Ground-state bootstrap of a soft mode with two components

On the whole of ℝ², with ħ = 1, H = ½(p_x² + p_y²) + V and
  V = −(x² + y²) − 0.1(x² + y²)² + x²y² + 0.25(x² + y²)³.
Bound the ground energy E₀ on both sides.

Bounds, including derived ones, are rounded outwards (lower ones down, upper ones up). Widths, growth factors and percentages come from the printed numbers, and keep two significant digits.

Expanded, V = 0.25x⁶ + 0.75x⁴y² + 0.75x²y⁴ + 0.25y⁶ − 0.1x⁴ + 0.8x²y² − 0.1y⁴ − x² − y². The ground state is invariant under y → −y, x → −x and (x, y) → (y, x). The partial derivatives of V are
  V_x = 1.5x⁵ + 3x³y² + 1.5xy⁴ − 0.4x³ + 1.6xy² − 2x
  V_y = 1.5x⁴y + 3x²y³ + 1.5y⁵ + 1.6x²y − 0.4y³ − 2y
Stationarity, ⟨[H, O]⟩ = 0, gives
  O = xp_x: ⟨p_x²⟩ = 1.5⟨x⁶⟩ + 3⟨x⁴y²⟩ + 1.5⟨x²y⁴⟩ − 0.4⟨x⁴⟩ + 1.6⟨x²y²⟩ − 2⟨x²⟩
So E₀ = ⟨ε⟩, with ε = x⁶ + 3x⁴y² + 3x²y⁴ + y⁶ − 0.3x⁴ + 2.4x²y² − 0.3y⁴ − 2x² − 2y².

Every state has ⟨O†O⟩ ≥ 0, and the ground state also has ⟨O†[H, O]⟩ ≥ 0, as O cannot lower its energy. For O = ∂_x + W, with a polynomial W, these are ⟨P⟩ ≥ 0 and ⟨N⟩ ≥ 0, where
  P = xV_x + W² − W_x, N = ½V_xx − 2WV_x + 0.5|∇W|², and likewise in the other variables.

From below:
  O = ∂_x + 0.32x + 0.51x³ + 0.85xy²: P₁ = 1.7601x⁶ + 3.867x⁴y² + 2.2225x²y⁴ − 0.0736x⁴ + 2.144x²y² − 3.4276x² − 0.85y² − 0.32
  O = ∂_y + 0.32y + 0.85x²y + 0.51y³: P₂ = 2.2225x⁴y² + 3.867x²y⁴ + 1.7601y⁶ + 2.144x²y² − 0.0736y⁴ − 0.85x² − 3.4276y² − 0.32
  ε − 0.5P₁ − 0.5P₂ = 0.11995x⁶ − 0.04475x⁴y² − 0.04475x²y⁴ + 0.11995y⁶ − 0.2632x⁴ + 0.256x²y² − 0.2632y⁴ + 0.1388x² + 0.1388y² + 0.32
This equals 0.31 + Σ vᵀGv, where the positive pivots of G's Gaussian elimination show that it is a sum of squares:
  v = (y², x², 1), G = [0.0058, 0.00544, −0.00615; 0.00544, 0.0058, −0.00615; −0.00615, −0.00615, 0.01], pivots ≈ 0.0058, 7.0×10⁻⁴, 0.0033
  v = (xy², x³, x), G = [0.06489, −0.054815, 0.06128; −0.054815, 0.11995, −0.1345; 0.06128, −0.1345, 0.1511], pivots ≈ 0.065, 0.074, 2.8×10⁻⁴
  v = (y³, x²y, y), G = [0.11995, −0.05482, −0.1345; −0.05482, 0.06488, 0.06128; −0.1345, 0.06128, 0.1511], pivots ≈ 0.12, 0.040, 2.8×10⁻⁴
Hence E₀ ≥ 0.31.

From above:
  O = ∂_x + 3.4x: N₃ = −10.2x⁶ − 20.4x⁴y² − 10.2x²y⁴ + 6.47x⁴ − 6.38x²y² + 0.75y⁴ + 13x² + 0.8y² + 4.78
  O = ∂_y + 3.4y: N₄ = −10.2x⁴y² − 20.4x²y⁴ − 10.2y⁶ + 0.75x⁴ − 6.38x²y² + 6.47y⁴ + 0.8x² + 13y² + 4.78
  −ε − 0.11N₃ − 0.11N₄ = 0.122x⁶ + 0.366x⁴y² + 0.366x²y⁴ + 0.122y⁶ − 0.4942x⁴ − 0.9964x²y² − 0.4942y⁴ + 0.482x² + 0.482y² − 1.0516
This equals −1.12 + Σ vᵀGv:
  v = (y², x², 1), G = [0.013, 0.011, −0.02455; 0.011, 0.013, −0.02455; −0.02455, −0.02455, 0.0684], pivots ≈ 0.013, 0.0037, 0.018
  v = (xy², x³, x), G = [0.1246, 0.1207, −0.2546; 0.1207, 0.122, −0.2536; −0.2546, −0.2536, 0.5311], pivots ≈ 0.12, 0.0051, 0.0013
  v = (y³, x²y, y), G = [0.122, 0.1207, −0.2536; 0.1207, 0.1246, −0.2546; −0.2536, −0.2546, 0.5311], pivots ≈ 0.12, 0.0052, 0.0013
Hence E₀ ≤ 1.12.

Give weight 1 to x and y and weight 3 to each momentum. Both conditions, for all O up to a total weight, and stationarity, for products of two such O, form a semidefinite program in the moments. Its least and greatest ⟨H⟩ bound E₀, and its duals are checked exactly. The width between the bounds is relative to the zero-point energy, E₀ − min V ≈ 1.31.

constraints | free moments | lower | upper | width | seconds
⟨V⟩ with position moments only | 5 | −0.9198 | none | — | 0.02
weight 3, without ⟨O†[H, O]⟩ ≥ 0 | 5 | 0.328 | none | — | 0.03
weight 3 (12 operators) | 7 | 0.328 | 1.00 | 0.51 | 0.06
weight 4 (21 operators) | 12 | 0.359 | 0.426 | 0.051 | 0.1
weight 5 (33 operators) | 18 | 0.3906 | 0.3985 | 0.0060 | 0.1
weight 6 (51 operators) | 24 | 0.39261 | 0.39292 | 2.4×10⁻⁴ | 0.2
weight 7 (75 operators) | 33 | 0.39276917 | 0.39276972 | 4.2×10⁻⁷ | 0.5
weight 8 (105 operators) | 42 | 0.39276942 | 0.39276943 | 7.6×10⁻⁹ | 0.9

Trial states give E₀ ≤ 0.455 (Hartree product) and E₀ ≤ 0.39276943 (44 oscillator states a variable). The bootstrap's upper bound passes the first at weight 4.

With constraints left out at weight 6, each bound's distance from the opposite end of the best interval, [0.39276942, 0.39276943], grows by the factor in brackets:

restriction | lower | upper
momenta appear in no product | 0.3849 (×49) | 0.96 (×3800)
no product of two momenta | 0.39258 (×1.2) | 0.39319 (×2.8)
no O above weight 3 mixes variables | 0.3903 (×15) | 0.69 (×2000)
⟨O†[H, O]⟩ ≥ 0 only to weight 5, stationarity kept | 0.3907 (×13) | 0.39303 (×1.7)
⟨O†O⟩ only to weight 5 | 0.39259 (×1.1) | 0.3955 (×18)

The same constraints bound other means. The further columns are uncertified.

mean of | certified at weight 6 | a loose optimum at weight 3, without ⟨O†[H, O]⟩ ≥ 0 | Hartree product state
x² | [0.41279, 0.41346] | 0.4523 | 0.38
x²y² | [0.13131, 0.13174] | 0.072 | 0.15
x⁴ | [0.4294, 0.4305] | 0.5576 | 0.36
p_x² | [0.70256, 0.70322] | 0.71 | 0.71

The loose optimum has ⟨x⁴⟩/⟨x²⟩² = 2.73, while the true ratio is in [2.511, 2.527]. The variance of x is at least 0.412, so the dipole sum rule makes its polarizability at least 4 × 0.412² ≥ 0.678. A Gaussian with variances 0.34 and 0.34 gives E₀ ≤ 0.551, above the best upper bound by 12% of the zero-point energy.